Is the ground state in a magnetic field rotationally symmetric?

(a) A particle in the plane has H = −∇² − BL + B²r²/4 + v, with L its angular momentum, B = 10 and v = 4r⁶ − 2r². Let E(m) be its lowest energy with L = m. Without a field the ground state has m = 0. Prove or refute that it still has.
(b) As in (a), with v = 4r⁶ − 4r².
(c) As in (a), with v = 4r⁶ − 8r².

Bounds are rounded outwards (lower ones down, upper ones up). Differences and percentages come from the rounded numbers as printed.

(a) For ψ = rᵐe^(imθ)f(r) with m ≥ 0, f is a radial function in 2m + 2 dimensions with V = v + B²r²/4 − mB, and E(−m) = E(m) + 2mB.

For m = 0, V = 4r⁶ + 23r². The state ψ = e^(−ar²/2) has ⟨rⁿ⁺²⟩/⟨rⁿ⟩ = (n + 2)/(2a), and kinetic energy a. So ⟨H⟩ = a + 24/a³ + 23/a, which has a minimum near a = 5.08, and a = 5 gives E(0) ≤ 5 + 24/125 + 23/5 = 1224/125 = 9.792.

For m = 1, V = 4r⁶ + 23r² − 10. For real W(r), integrating ‖f′ + Wf‖² by parts gives H = A†A + U, with A = d/dr + W and U = V + div W − W², where div W = W′ + 3W/r (it is enough to treat f that vanish near r = 0). As A†A ≥ 0, E(1) ≥ inf U, and a number lies under U if the difference can be written with no negative term. With W = kr³ + br² + ar, U = (4 − k²)r⁶ − 2bkr⁵ − (2ak + b²)r⁴ − 2abr³ + (−a² + 6k + 23)r² + 5br + 4a − 10, and inf U is largest near a = 5.13, b = −0.669 and k = 1.07. For W = r³ − 5r²/8 + 41r/8,
  div W = 6r² − 25r/8 + 41/2 and W² = r⁶ − 5r⁵/4 + 681r⁴/64 − 205r³/32 + 1681r²/64
  U = 3r⁶ + 5r⁵/4 − 681r⁴/64 + 205r³/32 + 175r²/64 − 25r/8 + 21/2
  U − 59/6 = (r − 1/2)²[r(r − 3/4)²(3r + 35/4) + (275/64)(r − 43/55)² + 3107/81664] + (27/464)(r − 7/72)² ≥ 0
so E(1) ≥ 59/6 > 9.833.

With the same W, each further unit of m adds 2W/r − B = 2r² − 5r/4 + 1/4 to U, and 2r² − 5r/4 + 1/4 = 2(r − 5/16)² + 7/128 ≥ 0. So the bound holds for every m ≥ 1, and the claim is true here.

Uncertified, the levels for m = 0 to 2 are 9.7842, 9.8998 and 10.4326. The proved E(1) − E(0) ≥ 9.833 − 9.792 = 0.041 is 35% of the numerical difference.

(b) For m = 1, V = 4r⁶ + 21r² − 10. The state f = e^(−ar²/2) has ⟨rⁿ⁺²⟩/⟨rⁿ⟩ = (n + 4)/(2a), and kinetic energy 2a. So ⟨H⟩ = 2a + 96/a³ + 42/a − 10, which has a minimum near a = 5.14, and a = 5 gives E(1) ≤ 10 + 96/125 + 42/5 − 10 = 1146/125 = 9.168.

For m = 0, V = 4r⁶ + 21r². For real W(r), integrating ‖ψ′ + Wψ‖² by parts gives H = A†A + U, with A = d/dr + W and U = V + div W − W², where div W = W′ + W/r (it is enough to treat ψ that vanish near r = 0). As A†A ≥ 0, E(0) ≥ inf U, and a number lies under U if the difference can be written with no negative term. With W = ar, U = 4r⁶ + (21 − a²)r² + 2a, and inf U is largest near a = 4.64. For W = 14r/3,
  div W = 28/3 and W² = 196r²/9
  U = 4r⁶ − 7r²/9 + 28/3
  U − 46/5 = 4r⁶ − 7r²/9 + 2/15 = 4r²(r² − 1/4)² + 2(r² − 37/144)² + 67/51840 ≥ 0
so E(0) ≥ 46/5 = 9.2.

So the claim is false. Uncertified, the levels for m = 0 to 3 are 9.3816, 9.1287, 9.3275 and 10.0217. The proved E(0) − E(1) ≥ 9.2 − 9.168 = 0.032 is 13% of the numerical difference.

(c) For m = 2, V = 4r⁶ + 17r² − 20. The state f = e^(−ar²/2) has ⟨rⁿ⁺²⟩/⟨rⁿ⟩ = (n + 6)/(2a), and kinetic energy 3a. So ⟨H⟩ = 3a + 240/a³ + 51/a − 20, which has a minimum near a = 5.12, and a = 5 gives E(2) ≤ 15 + 48/25 + 51/5 − 20 = 178/25 = 7.12.

For m = 0, V = 4r⁶ + 17r². With W = ar, U = 4r⁶ + (17 − a²)r² + 2a, and inf U is largest near a = 4.20. For W = 13r/3,
  div W = 26/3 and W² = 169r²/9
  U = 4r⁶ − 16r²/9 + 26/3
  U − 41/5 = 4r⁶ − 16r²/9 + 7/15 = 4r²(r² − 1/3)² + (8/3)(r² − 5/12)² + 1/270 ≥ 0
so E(0) ≥ 41/5 = 8.2.

So the claim is false. Uncertified, the levels for m = 0 to 4 are 8.528, 7.507, 7.020, 7.098 and 7.748. The proved E(0) − E(2) ≥ 8.2 − 7.12 = 1.08 is 72% of the numerical difference.